Handy–Bessis bounds for a superconducting island with Josephson energy −12 cos φ + 3 cos 3φ + 0.6 sin 3φ

A superconducting island has H = 4n² + V in units of its charging energy e²/2C, with V = −12 cos φ + 3 cos 3φ + 0.6 sin 3φ. The phase φ has period 2π, and n = −i d/dφ counts Cooper pairs, with no cut-off. V has a local minimum of −11.2 at φ ≈ −0.667; a local minimum of −10.2 at φ ≈ 0.748; a local minimum of 8.89 at φ ≈ −3.02; a local maximum of −8.89 at φ ≈ 0.117; a local maximum of 10.2 at φ ≈ −2.39; a local maximum of 11.2 at φ ≈ 2.47. Bound the lowest level, E₀.

Bounds, including derived ones, are rounded outwards (lower ones down, upper ones up). Widths come from the printed numbers.

The lowest state has no node, so cₜ = ∫ψ cos tφ dφ and sₜ = ∫ψ sin tφ dφ are the moments of a positive measure. For a test function h, (H − E)h = R with
  R = −4h″ + (−12 cos φ + 3 cos 3φ + 0.6 sin 3φ − E)h.
At E = E₀, ∫Rψ dφ = 0. Taking h = cos tφ and sin tφ gives
  1.5cₜ₊₃ − 6cₜ₊₁ + [4t² − E]cₜ − 6cₜ₋₁ + 1.5cₜ₋₃ + 0.3sₜ₊₃ − 0.3sₜ₋₃ = 0
  −0.3cₜ₊₃ + 0.3cₜ₋₃ + 1.5sₜ₊₃ − 6sₜ₊₁ + [4t² − E]sₜ − 6sₜ₋₁ + 1.5sₜ₋₃ = 0
With c₀ = 1, in terms of E, c₁, s₁, c₂, s₂ and c₃,
  s₃ = (5E + 60c₁ − 15c₃)/3
  s₄ = (30 − 20c₁ + 5Ec₁ − 100s₁ + 25Es₁ + 15c₂ + 186s₂)/39
  c₄ = (150 − 100c₁ + 25Ec₁ + 20s₁ − 5Es₁ + 114c₂ − 45s₂)/39
  s₅ = (250E + 3015c₁ + 186s₁ − 80c₂ + 5Ec₂ − 400s₂ + 25Es₂ − 720c₃)/39
  c₅ = (−50E − 486c₁ − 45s₁ − 400c₂ + 25Ec₂ + 80s₂ − 5Es₂ + 300c₃)/39

Their Toeplitz matrix must be positive. Where that fails, some h has R > 0, which the integral above forbids at E₀. At E = −9.6,
  h = 1.4 + cos φ − 0.4 sin φ
  h″ = −cos φ + 0.4 sin φ
  R = 7.44 − 3.2 cos φ − 5.44 sin φ − 4.62 cos 2φ + 3.3 sin 2φ + 4.2 cos 3φ + 0.84 sin 3φ + 1.62 cos 4φ − 0.3 sin 4φ
R is positive, with minimum 0.17 at φ ≈ −0.679. As h > 0 too, the local energy E + R/h exceeds E, and E₀ > −9.6 (Barta).
At E = −8.2,
  h = 11.7 + 7 cos φ − sin φ + 3 cos 2φ − 0.6 sin 2φ − cos 3φ
  h″ = −7 cos φ + sin φ − 12 cos 2φ + 2.4 sin 2φ + 9 cos 3φ
  R = 52.44 − 68.68 cos φ − 6.8 sin φ + 46.8 cos 2φ − 4.92 sin 2φ − 27.1 cos 3φ + 10.62 sin 3φ + 16.8 cos 4φ + 0.6 sin 4φ + 4.68 cos 5φ − 1.5 cos 6φ − 0.3 sin 6φ
R is positive, with minimum 0.69 at φ ≈ −0.619. Also h > 0, so E₀ > −8.2.
At E = −5.4,
  h = −116 − 170 cos φ + 12 sin φ − 30 cos 2φ + cos 3φ + 4 sin 3φ
  h″ = 170 cos φ − 12 sin φ + 120 cos 2φ − 9 cos 3φ − 36 sin 3φ
  R = 396.3 − 71 cos φ + 103.8 sin φ + 120.6 cos 2φ − 165 sin 2φ − 126.6 cos 3φ + 96 sin 3φ − 264.6 cos 4φ − 57 sin 4φ − 45 cos 5φ − 9 sin 5φ + 0.3 cos 6φ + 6.3 sin 6φ
R is positive, with minimum 7.5 at φ ≈ 0.0285. Here h changes sign at φ ≈ −2.48 and 2.14. Kept only where h < 0, so that hR < 0, the test function is a trial state of energy below E, so E₀ < −5.4.
The table has the best bounds found as more moments are used, each with an exactly checked h. Diagonalization guides the search for E. The interval's width is relative to the first excitation energy, E₁ − E₀ ≈ 7.28.

moments up to | matrix size | E₀ | width | seconds
harmonic 4 | 5 | [−9.5, 0.1] | 1.3 | 0.04
harmonic 6 | 7 | [−8.0, −5.9] | 0.29 | 0.05
harmonic 8 | 9 | [−7.155, −7.065] | 0.012 | 0.06
harmonic 10 | 11 | [−7.1124, −7.1071] | 7.3×10⁻⁴ | 0.1
harmonic 12 | 13 | [−7.10990, −7.10960] | 4.1×10⁻⁵ | 0.1
harmonic 14 | 15 | [−7.1097486, −7.1097463] | 3.2×10⁻⁷ | 0.2

Let E* be the lowest level for V = −12 cos φ + 1.5 cos 3φ + 0.6 sin 3φ. With test functions h,
  R = −4h″ + (−12 cos φ + 1.5 cos 3φ + 0.6 sin 3φ − E)h
  0.75cₜ₊₃ − 6cₜ₊₁ + [4t² − E]cₜ − 6cₜ₋₁ + 0.75cₜ₋₃ + 0.3sₜ₊₃ − 0.3sₜ₋₃ = 0
  −0.3cₜ₊₃ + 0.3cₜ₋₃ + 0.75sₜ₊₃ − 6sₜ₊₁ + [4t² − E]sₜ − 6sₜ₋₁ + 0.75sₜ₋₃ = 0
  s₃ = (10E + 120c₁ − 15c₃)/6
  s₄ = (240 − 160c₁ + 40Ec₁ − 400s₁ + 100Es₁ + 180c₂ + 663s₂)/87
  c₄ = (600 − 400c₁ + 100Ec₁ + 160s₁ − 40Es₁ + 537c₂ − 300s₂)/87
At E = −9.5,
  h = 1.3 + cos φ
  h″ = −cos φ
  R = 6.35 − 2.1 cos φ − 5.25 cos 2φ + 0.3 sin 2φ + 1.95 cos 3φ + 0.78 sin 3φ + 0.75 cos 4φ + 0.3 sin 4φ
R is positive, with minimum 0.16 at φ ≈ −0.454. Also h > 0, so E* > −9.5.
At E = −6.4,
  h = −67000 − 90000 cos φ − 4000 sin φ − 20000 cos 2φ − cos 3φ
  h″ = 90000 cos φ + 4000 sin φ + 80000 cos 2φ + 9 cos 3φ
  R = 111199.25 − 27000 cos φ − 47600 sin φ + 23306 cos 2φ + 19457.6 cos 3φ − 40200 sin 3φ − 66294 cos 4φ − 30000 sin 4φ − 15000 cos 5φ − 6000 sin 5φ − 0.75 cos 6φ − 0.3 sin 6φ
R is positive, with minimum 7400 at φ ≈ 1.53. Here h changes sign at φ ≈ −2.38 and 2.70, so E* < −6.4.
Moments up to harmonic 14 put E* in [−7.20577797, −7.20577767], and E* − E₀ in [−0.09603167, −0.09602907].